Handy–Bessis bounds for the potential 8/r⁶ + r + r² (three dimensions, ℓ = 0)

A particle in three dimensions has H = ½p² + V(r), with V = 8/r⁶ + r + r² and ħ = m = 1. Its angular momentum is ℓ = 0. Bound the lowest level of this sector, E₀.

Bounds, including derived ones, are rounded outwards (lower ones down, upper ones up). Widths come from the printed numbers.

The reduced radial function u obeys −0.5u″ + Uu = Eu, with U = V, and vanishes at the origin faster than any power. The lowest state has no node, so μₜ = ∫rᵗu dr are the moments of a positive measure. For a test function h, (H − E)h = R with
  R = −0.5h″ + (r² + r + 8r⁻⁶ − E)h.
At E = E₀, ∫Ru dr = 0. Taking h = rᵗ for any integer t gives
  μₜ₊₂ + μₜ₊₁ − Eμₜ − 0.5t(t − 1)μₜ₋₂ + 8μₜ₋₆ = 0
With μ₀ = 1, in terms of E, μ₁, μ₋₁, μ₂, μ₋₂, μ₃, μ₋₃ and μ₋₄,
  μ₋₆ = 0.125E − 0.125μ₁ − 0.125μ₂
  μ₋₇ = −0.125 − 0.125μ₁ + 0.125Eμ₋₁ + 0.125μ₋₃
  μ₋₅ = 0.125Eμ₁ − 0.125μ₂ − 0.125μ₃
  μ₋₈ = −0.125 − 0.125μ₋₁ + 0.125Eμ₋₂ + 0.375μ₋₄

Their Hankel matrix must be positive, also when weighted by r. Where that fails, some h has R > 0, which the integral above forbids at E₀. At E = 5.8,
  h = r³ − 7r² + 16.5r − 14.4 + 4.3r⁻¹
  h″ = 6r − 14 + 8.6r⁻³
  R = r⁵ − 6r⁴ + 3.7r³ + 42.7r² − 108.8r + 94.82 − 24.94r⁻¹ + 3.7r⁻³ − 56r⁻⁴ + 132r⁻⁵ − 115.2r⁻⁶ + 34.4r⁻⁷
R is positive for r > 0, with minimum 0.091 at r ≈ 1.49. As h > 0 too, the local energy E + R/h exceeds E, and E₀ > 5.8 (Barta).
At E = 7.3,
  h = r⁴ − 11r³ + 47.4r² − 100.2r + 107.99 − 57.3r⁻¹ + 12r⁻²
  h″ = 12r² − 66r + 94.8 − 114.6r⁻³ + 72r⁻⁴
  R = r⁶ − 10r⁵ + 29.1r⁴ + 27.5r³ − 344.23r² + 815.15r − 881.027 + 430.29r⁻¹ − 79.6r⁻² − 30.7r⁻³ + 343.2r⁻⁴ − 801.6r⁻⁵ + 863.92r⁻⁶ − 458.4r⁻⁷ + 96r⁻⁸
R is positive for r > 0, with minimum 0.024 at r ≈ 1.25. Here h changes sign at r ≈ 0.888 and 2.61. Kept only where h < 0, so that hR < 0, the test function is a trial state of energy below E, so E₀ < 7.3.
The table has the best bounds found as more moments are used, each with an exactly checked h. Diagonalization guides the search for E. The interval's width is relative to the first excitation energy in this sector, E₁ − E₀ ≈ 3.85.

moments | matrix size | E₀ | width | seconds
r⁻⁵ to r³ | 5 | ≥ 4.4 | — | 0.03
r⁻⁶ to r⁴ | 6 | ≥ 4.4 | — | 0.04
r⁻⁷ to r⁵ | 7 | ≥ 6.0 | — | 0.04
r⁻⁸ to r⁶ | 8 | [6.0, 7.10] | 0.29 | 0.05
r⁻⁹ to r⁷ | 9 | [6.60, 7.10] | 0.13 | 0.07
r⁻¹¹ to r⁹ | 11 | [6.681, 6.729] | 0.012 | 0.1
r⁻¹³ to r¹¹ | 13 | [6.7014, 6.7056] | 0.0011 | 0.2
r⁻¹⁵ to r¹³ | 15 | [6.70459, 6.70496] | 9.6×10⁻⁵ | 0.2
r⁻¹⁷ to r¹⁵ | 17 | [6.704804, 6.704839] | 9.1×10⁻⁶ | 0.4
r⁻²¹ to r¹⁹ | 21 | [6.70481070, 6.70481098] | 7.3×10⁻⁸ | 0.7

With moments from r⁻¹¹ to r⁹: without the matrix weighted by r, only E₀ ≥ 5.7 is found.

E₀ is concave in the coefficient of r in V, with slope ⟨r⟩. The same method gives E₀ ≥ 6.1951381 at 0.7 and E₀ ≥ 7.2090077 at 1.3. The chords to E₀ ≤ 6.70481098 at 1 put ⟨r⟩ in [1.680, 1.699], and diagonalization gives 1.690.

Let E* be the lowest level for ℓ = 1. With test functions h,
  R = −0.5h″ + (r² + r + r⁻² + 8r⁻⁶ − E)h
  μₜ₊₂ + μₜ₊₁ − Eμₜ − 0.5(t + 1)(t − 2)μₜ₋₂ + 8μₜ₋₆ = 0
  μ₋₆ = 0.125E − 0.125μ₁ − 0.125μ₂ − 0.125μ₋₂
  μ₋₇ = −0.125 − 0.125μ₁ + 0.125Eμ₋₁
  μ₋₅ = 0.125Eμ₁ − 0.125μ₋₁ − 0.125μ₂ − 0.125μ₃
At E = 6.2,
  h = r³ − 7r² + 16.5r − 14.4 + 4.3r⁻¹
  h″ = 6r − 14 + 8.6r⁻³
  R = r⁵ − 6r⁴ + 3.3r³ + 45.5r² − 114.4r + 93.58 − 10.16r⁻¹ − 14.4r⁻² + 8r⁻³ − 56r⁻⁴ + 132r⁻⁵ − 115.2r⁻⁶ + 34.4r⁻⁷
R is positive for r > 0, with minimum 0.12 at r ≈ 1.54. Also h > 0, so E* > 6.2.
At E = 7.7,
  h = r⁴ − 11.5r³ + 51.4r² − 111.8r + 122.87 − 66.1r⁻¹ + 14r⁻²
  h″ = 12r² − 69r + 102.8 − 132.2r⁻³ + 84r⁻⁴
  R = r⁶ − 10.5r⁵ + 32.2r⁴ + 28.15r³ − 389.71r² + 940.63r − 998.199 + 411.17r⁻¹ + 23.07r⁻² − 92r⁻³ + 383.2r⁻⁴ − 894.4r⁻⁵ + 982.96r⁻⁶ − 528.8r⁻⁷ + 112r⁻⁸
R is positive for r > 0, with minimum 0.064 at r ≈ 2.19. Here h changes sign at r ≈ 0.896 and 2.80, so E* < 7.7.
Moments from r⁻²¹ to r¹⁹ put E* in [7.09768218, 7.09768251], and E* − E₀ in [0.39287120, 0.39287181].